Envelope bounds from Coulomb and oscillator tangents

(a) A particle in three dimensions has H = −∇² + V with V = −2/(r + 1) − 2/√(r² + 1) (ħ²/2m = 1). E(n, ℓ) is the level with n radial nodes and angular momentum ℓ. Enclose E(0, 0), E(1, 2) and E(1, 5).
(b) As in (a), with V = −2/(r + 1) − 4/√(r² + 1).
(c) As in (a), with V = −2/(r + 1) − 8/√(r² + 1).

Bounds are rounded outwards (lower ones down, upper ones up). Percentage gaps come from the rounded numbers as printed.

(a) Here V′ = 2/(r + 1)² + 2r/(r² + 1)^(3/2), and
  (r²V′)′ = 6r²/(r² + 1)^(5/2) + 4r/(r + 1)³ ≥ 0
  (V′/r)′ = −6r/(r² + 1)^(5/2) − 2(3r + 1)/(r²(r + 1)³) ≤ 0
So V is convex in −1/r and concave in r². It lies above each tangent A − Z/r, with levels A − Z²/(2n + 2ℓ + 2)², and below each tangent B + ω²r², with levels B + ω(4n + 2ℓ + 3).

E(0, 0). The best Coulomb contact solves r³V′ = 2, near r = 1.26. At r = 4/3, Z = r²V′ = 10272/6125 and A = V + rV′ = −4896/6125, so E ≥ −4896/6125 − (5136/6125)² > −1.503. For the oscillator r³V′ = 9/2 near 1.96. At r = 2, ω² = V′/(2r) = 1/18 + √5/25 and B = V − rV′/2 = −8/9 − 14√5/25, so E ≤ −8/9 − 14√5/25 + 3√(1/18 + √5/25) < −0.998.

E(1, 2). The best Coulomb contact solves r³V′ = 32, near r = 8.94. At r = 9, Z = r²V′ = 81/50 + 729√82/3362 and A = V + rV′ = −1/50 − √82/3362, so E ≥ −1/50 − √82/3362 − (81/400 + 729√82/26896)² > −0.224. For the oscillator r³V′ = 121/2 near 16.1. At r = 16, ω² = V′/(2r) = 1/4624 + √257/66049 and B = V − rV′/2 = −50/289 − 770√257/66049, so E ≤ −50/289 − 770√257/66049 + 11√(1/4624 + √257/66049) < −0.124.

E(1, 5). The best Coulomb contact solves r³V′ = 98, near r = 25.5. At r = 25, Z = r²V′ = 625/338 + 15625√626/195938 and A = V + rV′ = −1/338 − √626/195938, so E ≥ −1/338 − √626/195938 − (625/4732 + 15625√626/2743132)² > −0.079. For the oscillator r³V′ = 289/2 near 37.1. At r = 37, ω² = V′/(2r) = 1/53428 + √1370/1876900 and B = V − rV′/2 = −113/1444 − 4109√1370/1876900, so E ≤ −113/1444 − 4109√1370/1876900 + 17√(1/53428 + √1370/1876900) < −0.053.

The bounds, and their gap as a share of the state's kinetic energy, are
level | lower | upper | numerical (uncertified) | kinetic energy (uncertified) | gap
E(0, 0) | −1.503 | −0.998 | −1.2606 | 0.548 | 92%
E(1, 2) | −0.224 | −0.124 | −0.2118 | 0.182 | 55%
E(1, 5) | −0.079 | −0.053 | −0.0777 | 0.0741 | 35%

(b) Here V′ = 2/(r + 1)² + 4r/(r² + 1)^(3/2), and
  (r²V′)′ = 12r²/(r² + 1)^(5/2) + 4r/(r + 1)³ ≥ 0
  (V′/r)′ = −12r/(r² + 1)^(5/2) − 2(3r + 1)/(r²(r + 1)³) ≤ 0
So V is convex in −1/r and concave in r².

E(0, 0). The best Coulomb contact solves r³V′ = 2, near r = 1.02. At r = 1, Z = r²V′ = 1/2 + √2 and A = V + rV′ = −1/2 − √2, so E ≥ −1/2 − √2 − (1/4 + √2/2)² > −2.831. For the oscillator r³V′ = 9/2 near 1.49. At r = 3/2, ω² = V′/(2r) = 8/75 + 16√13/169 and B = V − rV′/2 = −26/25 − 140√13/169, so E ≤ −26/25 − 140√13/169 + 3√(8/75 + 16√13/169) < −2.018.

E(1, 2). The best Coulomb contact solves r³V′ = 32, near r = 6.02. At r = 6, Z = r²V′ = 72/49 + 864√37/1369 and A = V + rV′ = −2/49 − 4√37/1369, so E ≥ −2/49 − 4√37/1369 − (9/49 + 108√37/1369)² > −0.499. For the oscillator r³V′ = 121/2 near 10.8. At r = 11, ω² = V′/(2r) = 1/1584 + √122/7442 and B = V − rV′/2 = −35/144 − 365√122/7442, so E ≤ −35/144 − 365√122/7442 + 11√(1/1584 + √122/7442) < −0.278.

E(1, 5). The best Coulomb contact solves r³V′ = 98, near r = 17.0. At r = 17, Z = r²V′ = 289/162 + 4913√290/21025 and A = V + rV′ = −1/162 − √290/21025, so E ≥ −1/162 − √290/21025 − (289/2268 + 4913√290/294350)² > −0.177. For the oscillator r³V′ = 289/2 near 24.8. At r = 25, ω² = V′/(2r) = 1/16900 + √626/195938 and B = V − rV′/2 = −77/676 − 1877√626/195938, so E ≤ −77/676 − 1877√626/195938 + 17√(1/16900 + √626/195938) < −0.121.

The bounds, and their gap as a share of the state's kinetic energy, are
level | lower | upper | numerical (uncertified) | kinetic energy (uncertified) | gap
E(0, 0) | −2.831 | −2.018 | −2.3893 | 0.891 | 91%
E(1, 2) | −0.499 | −0.278 | −0.4667 | 0.387 | 57%
E(1, 5) | −0.177 | −0.121 | −0.1746 | 0.166 | 34%

(c) Here V′ = 2/(r + 1)² + 8r/(r² + 1)^(3/2), and
  (r²V′)′ = 24r²/(r² + 1)^(5/2) + 4r/(r + 1)³ ≥ 0
  (V′/r)′ = −24r/(r² + 1)^(5/2) − 2(3r + 1)/(r²(r + 1)³) ≤ 0
So V is convex in −1/r and concave in r².

E(0, 0). The best Coulomb contact solves r³V′ = 2, near r = 0.819. At r = 3/4, Z = r²V′ = 12834/6125 and A = V + rV′ = −29088/6125, so E ≥ −29088/6125 − (6417/6125)² > −5.847. For the oscillator r³V′ = 9/2 near 1.14. At r = 1, ω² = V′/(2r) = 1/4 + √2 and B = V − rV′/2 = −5/4 − 5√2, so E ≤ −5/4 − 5√2 + 3√(1/4 + √2) < −4.450.

E(1, 2). The best Coulomb contact solves r³V′ = 32, near r = 3.78. At r = 4, Z = r²V′ = 32/25 + 512√17/289 and A = V + rV′ = −2/25 − 8√17/289, so E ≥ −2/25 − 8√17/289 − (4/25 + 64√17/289)² > −1.346. For the oscillator r³V′ = 121/2 near 6.55. At r = 7, ω² = V′/(2r) = 1/448 + √2/125 and B = V − rV′/2 = −23/64 − 149√2/125, so E ≤ −23/64 − 149√2/125 + 11√(1/448 + √2/125) < −0.764.

E(1, 5). The best Coulomb contact solves r³V′ = 98, near r = 10.3. At r = 10, Z = r²V′ = 200/121 + 8000√101/10201 and A = V + rV′ = −2/121 − 8√101/10201, so E ≥ −2/121 − 8√101/10201 − (100/847 + 4000√101/71407)² > −0.489. For the oscillator r³V′ = 289/2 near 14.9. At r = 15, ω² = V′/(2r) = 1/3840 + √226/12769 and B = V − rV′/2 = −47/256 − 677√226/12769, so E ≤ −47/256 − 677√226/12769 + 17√(1/3840 + √226/12769) < −0.336.

The bounds, and their gap as a share of the state's kinetic energy, are
level | lower | upper | numerical (uncertified) | kinetic energy (uncertified) | gap
E(0, 0) | −5.847 | −4.450 | −4.9801 | 1.49 | 94%
E(1, 2) | −1.346 | −0.764 | −1.2189 | 0.932 | 62%
E(1, 5) | −0.489 | −0.336 | −0.4811 | 0.450 | 34%